Three-index conditions on a few orbitals: chloramine (H₂NCl), (6e, 6o)

The model geometry is Cs, with these bond lengths in Å: N–Cl 1.75; each N–H 1.02. Angles: H1–N–H2 105°, H1–N–Cl 104°. H is the Coulomb Hamiltonian of 6 electrons in the 6 natural orbitals of a ¹A′ CASSCF/cc-pVDZ solution, with 10 inner orbitals (8 a′, 2 a″) kept full. This finite model is defined by its integrals in double precision, and its lower bounds say nothing about the continuum.

Orbitals (Cs labels; main atomic weights):
1 (a′): σ(N–H); N 2p 55%, H 1s 33%
2 (a″): σ(N–H); N 2p 60%, H 1s 38%
3 (a′): σ(N–Cl); Cl 3p 52%, N 2p 45%
4 (a′): σ*(N–Cl); Cl 3p 42%, N 2p 40%
5 (a′): σ*(N–H); H 1s 52%, N 2p 20%, non-valence 12%
6 (a″): σ*(N–H); H 1s 58%, N 2p 33%

The determinant Φ with occupations |222000⟩ lies at −515.0709 hartree. E is H's lowest singlet eigenvalue, in millihartree (mEh) from there, and −E will be called the correlation energy. On which orbitals must T1 and T2′ be imposed to mend the DQG lower bound?

Energy bounds are rounded outwards (lower ones down, upper ones up). The gaps and percentages that follow come from the printed numbers.

⟨H⟩ is linear in the one- and two-electron density matrices (the moments), so its minimum under conditions that every state obeys is a lower bound, here certified in interval arithmetic. The minimizing moments are called the optimum. With annihilators a, occupations n = a†a and their total N, ⟨B†B⟩ ≥ 0 for any linear combination B of monomials aa (D), a†a† (Q) or a†a (G). For aaa (T1) or a†aa (T2), the three-electron terms cancel in ⟨B†B + BB†⟩ ≥ 0. T2′ is ⟨B†B + CC†⟩ ≥ 0, where C is of type a†aa and B adds single annihilators to it. The moments are spin-invariant, and obey the sum rules ⟨X(N − 6)⟩ = ⟨XS_z⟩ = 0 for X = 1 or a†a.

Full CI (95 ¹A′ functions) gives a state Ψ with the leading weights |222000⟩ 0.958, |220200⟩ 0.016, |112011⟩ 0.0073, |202002⟩ 0.0046, |022020⟩ 0.0042, |211101⟩ 0.0034 and occupations 1.978, 1.977, 1.960, 0.040, 0.023, 0.022. Ψ proves E ≤ −81.3060 and is numerically exact, so a lower bound's gap to that is its own slack. DQG gives E ≥ −85.51 in 0.09 s, a gap of 4.204 mEh, or 5.2% of the correlation energy.

Restricted to k orbitals, T1 and T2′ are matrices with one row for each operator, or k(2k² − k + 1) spin-adapted rows. The DQG optimum, with (uncertified) occupations 1.976, 1.975, 1.957, 0.043, 0.024, 0.025, violates them by over 10⁻⁵ on 2 of the 15 pairs, 13 of the 20 triples and 15 of the 15 quadruples of orbitals. An eigenvalue is the least value of a condition's mean square over B with coefficients of norm 1. Each line below adds the conditions on one of the most violated sets to DQG, or on all sets of a size at once, as separate matrices.
orbitals | rows | lowest eigenvalue | E ≥ | DQG gap closed
{3,4} | 14 | −0.00009 | −85.51 | 0%
{2,6} | 14 | −0.00006 | −85.51 | 0%
{3,4,5} | 48 | −0.0016 | −85.27 | 5.7%
{1,2,6} | 48 | −0.0015 | −85.43 | 1.9%
{1,5,6} | 48 | −0.0013 | −85.45 | 1.4%
{1,3,4,5} | 116 | −0.0042 | −84.33 | 28%
{2,3,4,6} | 116 | −0.0032 | −84.98 | 13%
{1,2,5,6} | 116 | −0.0030 | −84.84 | 16%
{1,2,4,5} | 116 | −0.0021 | −85.28 | 5.5%
all pairs | 210 | – | −85.51 | 0%
all triples | 960 | – | −84.97 | 13%
all quadruples | 1740 | – | −83.256 | 54%

Now grow the best of those quadruples, 1 [σ(N–H)], 3 [σ(N–Cl)], 4 [σ*(N–Cl)] and 5 [σ*(N–H)], by adding each time the orbital that exposes the lowest eigenvalue. The DQG optimum violates T1 on the set. Take B₁ = a₅↑a₃↓a₃↑ and B₂ = a₄↑a₃↑a₁↓ (braces are anticommutators).
rounded mean of | Ψ | DQG
{B₁†, B₁} = n₃↑n₃↓n₅↑ + (1−n₃↑)(1−n₃↓)(1−n₅↑) = 1 − n₃↑ − n₃↓ − n₅↑ + n₃↑n₃↓ + n₃↑n₅↑ + n₃↓n₅↑ | 0.0250 | 0.0253
{B₂†, B₂} = n₁↓n₃↑n₄↑ + (1−n₁↓)(1−n₃↑)(1−n₄↑) | 0.0007 | −0.0001
{B₁†, B₂} = −[n₃↑ + (1−n₃↑)]a†₃↓a†₅↑a₄↑a₁↓ = −a†₃↓a†₅↑a₄↑a₁↓ | 0.0029 | 0.0043
The last column's −0.0001 for B₂ is already impossible, and the cross term makes it worse. For B = B₁ − 4B₂, ⟨B†B + BB†⟩ = 0.0253 − 16×0.0001 − 8×0.0043 = −0.0107, against 0.0130 in Ψ.
The DQG optimum violates T2′ on the set. Take B₁ = a†₅↓a₄↑a₁↑ and B₂ = a†₄↓a₄↑a₃↑.
rounded mean of | Ψ | DQG
{B₁†, B₁} = n₁↑n₄↑(1−n₅↓) + (1−n₁↑)(1−n₄↑)n₅↓ = n₅↓ + n₁↑n₄↑ − n₁↑n₅↓ − n₄↑n₅↓ | 0.0229 | 0.0237
{B₂†, B₂} = n₃↑n₄↑(1−n₄↓) + (1−n₃↑)(1−n₄↑)n₄↓ | 0.0010 | −0.0001
{B₁†, B₂} = −[n₄↑ + (1−n₄↑)]a†₁↑a†₄↓a₅↓a₃↑ = −a†₁↑a†₄↓a₅↓a₃↑ | 0.0029 | 0.0043
The last column's −0.0001 for B₂ is already impossible, and the cross term makes it worse. For B = B₁ − 4B₂, ⟨B†B + BB†⟩ = 0.0237 − 16×0.0001 − 8×0.0043 = −0.0123, against 0.0157 in Ψ. With 116 rows on {1,3,4,5} (0.2 s), E ≥ −84.33: 28% of the DQG gap is closed.

Adding orbital 2 or 6 would expose an eigenvalue of −0.0013 or −0.0016, so 6 [σ*(N–H)] is next. The previous optimum violates T1 on the enlarged set. Take B₁ = a₆↓a₆↑a₁↑ and B₂ = a₅↓a₅↑a₁↑.
rounded mean of | Ψ | optimum
{B₁†, B₁} = n₁↑n₆↑n₆↓ + (1−n₁↑)(1−n₆↑)(1−n₆↓) = 1 − n₁↑ − n₆↑ − n₆↓ + n₁↑n₆↑ + n₁↑n₆↓ + n₆↑n₆↓ | 0.0112 | 0.0121
{B₂†, B₂} = n₁↑n₅↑n₅↓ + (1−n₁↑)(1−n₅↑)(1−n₅↓) | 0.0018 | 0.0007
{B₁†, B₂} = [n₁↑ + (1−n₁↑)]a†₆↑a†₆↓a₅↓a₅↑ = a†₆↑a†₆↓a₅↓a₅↑ | 0.0034 | 0.0044
In the last column the cross term's size exceeds the Cauchy–Schwarz limit √(0.0121×0.0007) = 0.0029. For B = B₁ − 2B₂, ⟨B†B + BB†⟩ = 0.0121 + 4×0.0007 − 4×0.0044 = −0.0027, against 0.0048 in Ψ.
The previous optimum violates T2′ on the enlarged set. Take B₁ = a†₅↓a₆↑a₁↑ and B₂ = a†₆↓a₅↑a₁↑.
rounded mean of | Ψ | optimum
{B₁†, B₁} = n₁↑(1−n₅↓)n₆↑ + (1−n₁↑)n₅↓(1−n₆↑) = n₅↓ − n₁↑n₅↓ + n₁↑n₆↑ − n₅↓n₆↑ | 0.0113 | 0.0119
{B₂†, B₂} = n₁↑n₅↑(1−n₆↓) + (1−n₁↑)(1−n₅↑)n₆↓ | 0.0018 | 0.0004
{B₁†, B₂} = −[n₁↑ + (1−n₁↑)]a†₆↑a†₆↓a₅↓a₅↑ = −a†₆↑a†₆↓a₅↓a₅↑ | −0.0034 | −0.0044
In the last column the cross term's size exceeds the Cauchy–Schwarz limit √(0.0119×0.0004) = 0.0022. For B = B₁ + 2B₂, ⟨B†B + BB†⟩ = 0.0119 + 4×0.0004 − 4×0.0044 = −0.0041, against 0.0049 in Ψ. With 230 rows on {1,3,4,5,6} (0.3 s), E ≥ −83.99: 36% of the DQG gap is closed.

Orbital 2 [σ(N–H)] comes last. The previous optimum violates T1 on the enlarged set. Take B₁ = a₆↑a₁↓a₁↑ and B₂ = a₆↑a₂↓a₂↑.
rounded mean of | Ψ | optimum
{B₁†, B₁} = n₁↑n₁↓n₆↑ + (1−n₁↑)(1−n₁↓)(1−n₆↑) = 1 − n₁↑ − n₁↓ − n₆↑ + n₁↑n₁↓ + n₁↑n₆↑ + n₁↓n₆↑ | 0.0113 | 0.0115
{B₂†, B₂} = n₂↑n₂↓n₆↑ + (1−n₂↑)(1−n₂↓)(1−n₆↑) | 0.0015 | 0.0006
{B₁†, B₂} = [n₆↑ + (1−n₆↑)]a†₁↑a†₁↓a₂↓a₂↑ = a†₁↑a†₁↓a₂↓a₂↑ | 0.0036 | 0.0044
In the last column the cross term's size exceeds the Cauchy–Schwarz limit √(0.0115×0.0006) = 0.0026. For B = B₁ − 2B₂, ⟨B†B + BB†⟩ = 0.0115 + 4×0.0006 − 4×0.0044 = −0.0037, against 0.0029 in Ψ.
The previous optimum violates T2′ on the enlarged set. Take B₁ = a†₂↓a₆↑a₁↑ and B₂ = a†₁↓a₆↑a₂↑.
rounded mean of | Ψ | optimum
{B₁†, B₁} = n₁↑(1−n₂↓)n₆↑ + (1−n₁↑)n₂↓(1−n₆↑) = n₂↓ − n₁↑n₂↓ + n₁↑n₆↑ − n₂↓n₆↑ | 0.0113 | 0.0120
{B₂†, B₂} = (1−n₁↓)n₂↑n₆↑ + n₁↓(1−n₂↑)(1−n₆↑) | 0.0016 | 0.0009
{B₁†, B₂} = −[n₆↑ + (1−n₆↑)]a†₁↑a†₁↓a₂↓a₂↑ = −a†₁↑a†₁↓a₂↓a₂↑ | −0.0036 | −0.0044
In the last column the cross term's size exceeds the Cauchy–Schwarz limit √(0.0120×0.0009) = 0.0033. For B = B₁ + 2B₂, ⟨B†B + BB†⟩ = 0.0120 + 4×0.0009 − 4×0.0044 = −0.0020, against 0.0033 in Ψ. With 402 rows on {1,2,3,4,5,6} (0.8 s), E ≥ −81.5032: 95% of the DQG gap is closed, and 0.1972 mEh (0.24% of the correlation energy) is left.

Leaving one orbital out loses part of the full gain, from DQG to T1 and T2′ on all orbitals:
orbital | occupation in Ψ | E ≥ | share of the full gain lost
1 [σ(N–H)] | 1.978 | −84.38 | 72%
2 [σ(N–H)] | 1.977 | −83.99 | 62%
3 [σ(N–Cl)] | 1.960 | −83.98 | 62%
4 [σ*(N–Cl)] | 0.040 | −84.08 | 64%
5 [σ*(N–H)] | 0.023 | −84.29 | 70%
6 [σ*(N–H)] | 0.022 | −84.00 | 62%